Combining N-representability conditions on a budget: 10 electrons in 8 orbitals of the molecule N#CC#CN with its C3–C4 bond stretched to 2.85 Å

The molecule C₃H₂N₂ (SMILES N#CC#CN, with its heavy atoms numbered from the left), with its C3–C4 bond stretched from 1.21 to 2.85 Å. Its heavy atoms lie in the xy plane. Bond lengths in Å: C2–C3 1.36; C4–N5 1.32. We keep 10 electrons in 8 localized RHF/6-31G orbitals, and freeze the other 24. Filled in the mean field: 1 = σ(C3–C4), 2 = sp(N1), 3 = π(C4–N5), 4 = π(C2–C3), 5 = pz(C4). Empty: 6 = π*(C4–N5), 7 = pz(C3), 8 = σ*(C3–C4).

H = Σ h_pq E_pq + ½ Σ (pq|rs)(E_pq E_rs − δ_qr E_ps), where E_pq = a_p†a_q + b_p†b_q, and a and b annihilate up and down electrons. Our bounds are for this finite model, defined by these rounded integrals, with h_pq = h_qp, (pq|rs) = (qp|rs) = (rs|pq) and all others zero. Repulsion integrals under 5 were replaced by their mean field. All energies are in millihartree.
h11 = −2991, h22 = −2408, h33 = −2679, h44 = −2613, h55 = −2782, h66 = −2693, h77 = −2590, h88 = −2937, h12 = −7, h13 = 26, h14 = 6, h16 = 1, h18 = 71, h23 = −1, h24 = 1, h28 = −26, h34 = −4, h36 = −168, h38 = −22, h46 = −12, h48 = 6, h57 = 17, h68 = −3
(11|11) = 446, (11|22) = 135, (11|33) = 217, (11|44) = 369, (11|55) = 330, (11|66) = 319, (11|77) = 397, (11|88) = 448, (22|22) = 765, (22|33) = 78, (22|44) = 204, (22|55) = 93, (22|66) = 91, (22|77) = 200, (22|88) = 129, (33|33) = 592, (33|44) = 127, (33|55) = 354, (33|66) = 430, (33|77) = 131, (33|88) = 264, (44|44) = 519, (44|55) = 170, (44|66) = 164, (44|77) = 494, (44|88) = 324, (55|55) = 570, (55|66) = 502, (55|77) = 179, (55|88) = 425, (66|66) = 559, (66|77) = 171, (66|88) = 414, (77|77) = 583, (77|88) = 348, (88|88) = 513
(13|13) = 5, (14|14) = 40, (15|15) = 27, (16|16) = 25, (17|17) = 48, (18|18) = 170, (35|35) = 8, (36|36) = 99, (38|38) = 9, (47|47) = 24, (48|48) = 20, (56|56) = 25, (58|58) = 30, (68|68) = 29, (78|78) = 27
(11|16) = 5, (11|18) = 34, (11|28) = 11, (11|36) = 46, (11|38) = 17, (11|68) = −8, (22|18) = 26, (22|28) = −25, (22|36) = 6, (22|46) = −5, (22|57) = 6, (33|16) = −7, (33|18) = −69, (33|28) = 6, (33|36) = −102, (33|38) = −31, (33|46) = 8, (33|57) = −15, (33|68) = 13, (44|12) = 7, (44|13) = 7, (44|18) = 133, (44|36) = 17, (44|38) = 14, (44|46) = −15, (44|48) = −6, (44|57) = 17, (44|68) = −5, (55|12) = −7, (55|13) = −15, (55|18) = −142, (55|28) = 12, (55|36) = 74, (55|38) = 5, (55|46) = 10, (55|57) = −27, (55|68) = −5, (66|12) = −7, (66|13) = −13, (66|18) = −139, (66|28) = 12, (66|36) = 56, (66|46) = 12, (66|57) = −23, (77|12) = 8, (77|13) = 8, (77|18) = 149, (77|28) = 5, (77|36) = 18, (77|38) = 15, (77|46) = −14, (77|57) = 20, (77|68) = −5, (88|13) = −8, (88|16) = 5, (88|18) = −50, (88|28) = 13, (88|36) = 69, (88|38) = 19, (88|57) = −8, (88|68) = −8
(12|18) = 7, (13|16) = 7, (13|18) = 13, (13|36) = −8, (13|68) = −8, (14|48) = 27, (15|17) = 5, (15|35) = −7, (15|58) = −26, (15|78) = 6, (16|38) = −7, (16|68) = −25, (17|78) = 35, (18|36) = −32, (18|46) = −10, (18|57) = 18, (35|56) = 11, (35|58) = 5, (36|38) = 18, (38|68) = 8

What is the best lower bound on the energy E of the lowest singlet that we can find, if the conditions that we add to P, Q and G may cost 2000 in all? The variational 2-RDM (two-electron reduced density matrix) lower bound, or bootstrap, is a semidefinite program. Its unknowns are the one- and two-body moments (expectation values), and it minimizes ⟨H⟩ under conditions that the true state meets. The moments that it finds, the minimizer, need not be those of any state. They can be taken real, and averaged over spin rotations and the changes of orbitals' signs that leave H unchanged. We start with the sum rules ⟨N⟩ = 10, ⟨E_pq N⟩ = 10⟨E_pq⟩ and ⟨S²⟩ = 0, and with ⟨O†O⟩ ≥ 0 for every O that removes two electrons (the P condition), adds two (Q) or moves one (G).

For orbital 1, say, n1 = E11, m1 = 2 − n1, q1 = n1 − 1, S1 is its spin, and z1, s1 and d1 project on zero, single and double occupation. A configuration lists the number of electrons in each orbital. The upper bound comes from a truncated configuration-interaction (CI) trial state, here CI in the configurations 22211110, 22222000, 12211111, 02211112, 22221010 and 22211011, at −15970.997. Its main configurations, with their weights rounded down, are 22211110 70.3%, 12211111 17.3%, 02211112 8.5%, 22211011 3.4%, 22221010 0.39%. We build several such states with the help of full CI, which is affordable here, and pick one with a small error. Full CI also guides the search, by showing how much is left to gain. Numbers are computed in floating point unless they are called proved. Proved bounds are rounded outwards. Unproved energies and gains can be off by 1 in their last digit, as we round them so that they add up. Working uses the printed numbers, an expectation value given without working uses the unrounded moments, and a 0 may be a small number rounded.

P, Q and G give −16035.065, which leaves a gap of 64.068. We show a few of the moments, rounded, in units of 10⁻³. We mostly pick ones that differ a lot from the trial state's, or that a test below depends on.
moment | meaning | trial state | minimizer
m4 | holes in π(C2–C3) | 996 | 405
n6 | electrons in π*(C4–N5) | 962 | 320
q5 | excess electrons in pz(C4) | 0 | 271
q5n6 | excess electrons in pz(C4) times electrons in π*(C4–N5) | 0 | −92
S6·S7 | spin correlation of π*(C4–N5) and pz(C3) | −434 | −64
E63² | a pair from π(C4–N5) to π*(C4–N5) | 0 | −179
E81E75 | electrons from σ(C3–C4) to σ*(C3–C4) and from pz(C4) to pz(C3) | 0 | −382
Against the trial state, the minimizer changes the terms of H that move no electrons by −23.84. Among the others, it saves most on moving a pair from π(C4–N5) to π*(C4–N5) (−17.68), then two electrons from σ(C3–C4) and pz(C4) to pz(C3) and σ*(C3–C4) (−13.75), then two electrons from σ(C3–C4) and π(C4–N5) to π*(C4–N5) and σ*(C3–C4) (−7.02).

Erdahl's T1 condition is ⟨O†O + OO†⟩ ≥ 0 for any sum O of products of three annihilators. The three-body terms cancel. T2 is like T1, but for products of a creator followed by two annihilators. The negative eigenvalues of the whole T1 matrix, over spin orbitals, add up to −2443 in those units, with most weight on products of the orbitals 168 (8%), 157 (6%), 178 (5%) and 188 (5%). Those of T2 add up to −8280, led by 1†18 (3%), 5†17 (3%), 1†48 (3%) and 5†47 (2%).

To find the numbered tests, we scan thousands of simple inequalities at the minimizer, and pick a few that it breaks, favouring short ones with a large estimated gain.

(1) X = q5 + n6 − m3, the electrons in π(C4–N5), pz(C4) and π*(C4–N5) less 3, takes integer values, so X² ≥ X.
⟨X⟩ = ⟨q5 + n6 − m3⟩ = 271 + 320 − 32 = 559
⟨X²⟩ = ⟨1 + m3 + n6 + 2 z3 − s5 + 2 d6 − 2 m3q5 − 2 m3n6 + 2 q5n6⟩ = 1000 + 32 + 320 + 2(12) − 714 + 2(36) − 2(24) − 2(57) + 2(−92) = 388
⟨½X(X − 1)⟩ = ½(388) − ½(559) = −85.5, which is impossible. The trial state gives 0.

(2) An odd number of electrons in π(C4–N5) and π*(C4–N5) leaves a net spin. With Y = m3 − 2 q5 − n6 + 1 and T = S3 + S6, Y + 2Tz is odd, so its square is at least 1, and averaging over rotations gives 3Y² + 4T² ≥ 3.
⟨Y²⟩ = ⟨5 + 3 m3 − 4 q5 − n6 + 2 z3 − 4 s5 + 2 d6 − 4 m3q5 − 2 m3n6 + 4 q5n6⟩ = 5000 + 3(32) − 4(271) − 320 + 2(12) − 4(714) + 2(36) − 4(24) − 2(57) + 4(−92) = 354
⟨T²⟩ = ⟨¾ s3 + ¾ s6 + 2 S3·S6⟩ = ¾(7) + ¾(248) + 2(−3) ≈ 185
⟨3Y² + 4T² − 3⟩ = 3(354) + 4(185) − 3000 = −1198, which is impossible. The trial state gives 0.

(3) X = q5 + n6 − 2 m2 − m3 takes integer values, so X² ≥ X.
⟨X⟩ = ⟨q5 + n6 − 2 m2 − m3⟩ = 271 + 320 − 2(0) − 32 = 559
⟨X²⟩ = ⟨1 + 4 m2 + m3 + n6 + 8 z2 + 2 z3 − s5 + 2 d6 + 4 m2m3 − 4 m2q5 − 4 m2n6 − 2 m3q5 − 2 m3n6 + 2 q5n6⟩ = 1000 + 4(0) + 32 + 320 + 8(0) + 2(12) − 714 + 2(36) + 4(0) − 4(0) − 4(0) − 2(24) − 2(57) + 2(−92) = 388
⟨½X(X − 1)⟩ = ½(388) − ½(559) = −85.5, which is impossible. The trial state gives 0.

(4) An odd number of electrons in sp(N1), π(C4–N5) and π*(C4–N5) leaves a net spin. With Y = m2 + m3 − 2 q5 − n6 + 1 and T = S2 − S3 + S6, Y + 2Tz is odd, so 3Y² + 4T² ≥ 3.
⟨Y²⟩ = ⟨5 + 3 m2 + 3 m3 − 4 q5 − n6 + 2 z2 + 2 z3 − 4 s5 + 2 d6 + 2 m2m3 − 4 m2q5 − 2 m2n6 − 4 m3q5 − 2 m3n6 + 4 q5n6⟩ = 5000 + 3(0) + 3(32) − 4(271) − 320 + 2(0) + 2(12) − 4(714) + 2(36) + 2(0) − 4(0) − 2(0) − 4(24) − 2(57) + 4(−92) = 354
⟨T²⟩ = ⟨¾ s2 + ¾ s3 + ¾ s6 − 2 S2·S3 + 2 S2·S6 − 2 S3·S6⟩ = ¾(0) + ¾(7) + ¾(248) − 2(0) + 2(0) − 2(−3) ≈ 197
⟨3Y² + 4T² − 3⟩ = 3(354) + 4(197) − 3000 = −1150, which is impossible. The trial state gives 0.

T2′ extends T2 by letting each of its two squares add its own single annihilators, on any of the same orbitals, to O. Braces limit O to some orbitals. Three sets in braces give the orbitals for each of O's three factors. Doublet or quartet limits O to that spin.
A condition's cost is its number of Lagrange multipliers: one for an equation or inequality, and r(r + 1)/2 for each spin block with r rows, which makes 6304 for P, Q and G. Its least eigenvalue is that of its matrix at the current minimizer, in the moments' units, with a row for each distinct product of operators. Its gain is the rise in the bound when we add it and solve again.
These are the candidates, each tried on its own. Some come from the tests. The others are of types drawn at random, with any orbitals picked from many choices for a large estimated gain, at this minimizer or at the one with another candidate added.
condition | cost | least eigenvalue | gain
(a) (3) alone | 1 | – | 3.598
(b) (4) alone | 1 | – | 3.261
(c) quartet T2 on {1,5,6,8} | 300 | −44 | 6.831
(d) T2 on {1,5,8} | 423 | −52 | 3.251
(e) T1 on {1,5}{1,5,6,8}{1,5,7,8} | 451 | −67 | 7.917
(f) quartet T2 on {1,4,7}†{1,5,7,8}{4,5,7,8} | 465 | −37 | 5.875
(g) T2′ on {1,7,8} | 606 | −55 | 4.067
(h) doublet T1 on {1,5,7}{4,5,8}{1,6,7,8} | 1225 | −69 | 9.356

Do the gains add? We try some pairs.
conditions | cost | sum of their gains | gain together
(a) and (c) | 301 | 10.429 | 8.444
(a) and (e) | 452 | 11.515 | 9.183
(a) and (h) | 1226 | 12.954 | 10.593
(b) and (c) | 301 | 10.092 | 7.959
(b) and (g) | 607 | 7.328 | 6.607
(c) and (d) | 723 | 10.082 | 8.134
(c) and (e) | 751 | 14.748 | 10.570
(c) and (f) | 765 | 12.706 | 8.183
(d) and (f) | 888 | 9.126 | 6.887
(d) and (g) | 1029 | 7.318 | 5.520
(d) and (h) | 1648 | 12.607 | 10.055
(g) and (h) | 1831 | 13.423 | 11.613
Of these pairs, (c) and (f) overlap most, by 4.523. No pair gains much more than its parts.

These are all the combinations that fit the budget and leave no room for another candidate.
conditions | cost | sum of their gains | gain together
(a), (b), (c), (d), (e) and (f) | 1641 | 30.733 | 12.914
(a), (b), (c), (d), (e) and (g) | 1782 | 28.925 | 11.922
(a), (b), (c), (d), (f) and (g) | 1796 | 26.883 | 11.465
(a), (b), (c), (d) and (h) | 1950 | 26.297 | 14.351
(a), (b), (c), (e), (f) and (g) | 1824 | 31.549 | 12.955
(a), (b), (c), (e) and (h) | 1978 | 30.963 | 14.898
(a), (b), (c), (f) and (h) | 1992 | 28.921 | 14.747
(a), (b), (d), (e), (f) and (g) | 1947 | 27.969 | 11.572
(a), (b), (g) and (h) | 1833 | 20.282 | 12.518
We keep (a), (b), (c), (e) and (h). Adding up the separate gains would have chosen (a), (b), (c), (e), (f) and (g), and lost 1.943.

The gap is now 49.170. What is still wrong with the minimizer? The unit is now 10⁻⁴.
moment | meaning | trial state | minimizer
m1 | holes in σ(C3–C4) | 3434 | 2392
m4 | holes in π(C2–C3) | 9960 | 5299
n6 | electrons in π*(C4–N5) | 9619 | 4114
z3 | π(C4–N5) empty | 0 | 118
E63² | a pair from π(C4–N5) to π*(C4–N5) | 0 | −1607
Against the trial state, the minimizer changes the terms of H that move no electrons by −0.35. Among the others, it saves most on moving a pair from π(C4–N5) to π*(C4–N5) (−15.91), then an electron from σ(C3–C4) to σ*(C3–C4) (−14.33), then two electrons from σ(C3–C4) and pz(C4) to pz(C3) and σ*(C3–C4) (−10.94).

The negative eigenvalues of T1 add up to −7162, led by 168 (13%), 457 (9%), 167 (7%) and 177 (7%). Those of T2 add up to −27425, led by 5†17 (4%), 1†45 (4%), 1†18 (3%) and 1†44 (3%).

(5) W = S3·S5 − 3 S3·S7 vanishes unless π(C4–N5) has an unpaired electron. If only orbital 5 has one too, W ≥ −¾, and if only 7 has, W ≥ −¾. If both have, W is −½ in the quartet and ½ ± ½√13 in the doublets. So, rounding down, W ≥ −(11/8) s3.
⟨(11/8) s3 + S3·S5 − 3 S3·S7⟩ = (11/8)(77) + (−55) − 3(52) ≈ −105, which is impossible. The trial state gives 0.

(6) An orbital that is empty or doubly occupied acts as a spin ½ (Anderson's pseudospin), which adding a pair flips. W = ¼[(n1 − 1)(n4 − 1) + (E14² + E41²)] is a product of the pseudospins of σ(C3–C4) and π(C2–C3). It is ¼ or −¾ if neither is singly occupied, and otherwise 0. So W ≤ ¼(1 − s4).
⟨¼(1 − s4) − W⟩ = ⟨¼ m1 + ½ z4 − ¼ m1m4 − ½ E41²⟩ = ¼(2392) + ½(89) − ¼(2747) − ½(346) ≈ −217, which is impossible. The trial state gives 0.

Leaving out each addition in turn would lose 0.644, 0.000, 2.562, 0.676 and 3.184. So (4) could now be dropped. For comparison, P, Q and G would leave 46.609 with all of T1 at a cost of 15792, or 32.571 with all of T2′ at a cost of 164856.

For the conditions that we kept, the Lagrange multipliers write H as a constant plus terms with nonnegative expectation values (a sum-of-squares certificate, too long to print). Rounding them and the trial state, checking in exact arithmetic and rounding the result outwards proves −16020.167 ≤ E ≤ −15970.996.
Evaluating the certificate in the trial state shows where the remaining gap is, rounded so as to add up: 1.549 in P, 4.297 in Q, 26.259 in G, 6.567 in quartet T2 on {1,5,6,8}, 2.883 in T1 on {1,5}{1,5,6,8}{1,5,7,8} and 7.615 in doublet T1 on {1,5,7}{4,5,8}{1,6,7,8}. The other conditions have under 0.001 each. Full CI gives −15985.052, so 14.055 of the gap is the trial state's own error.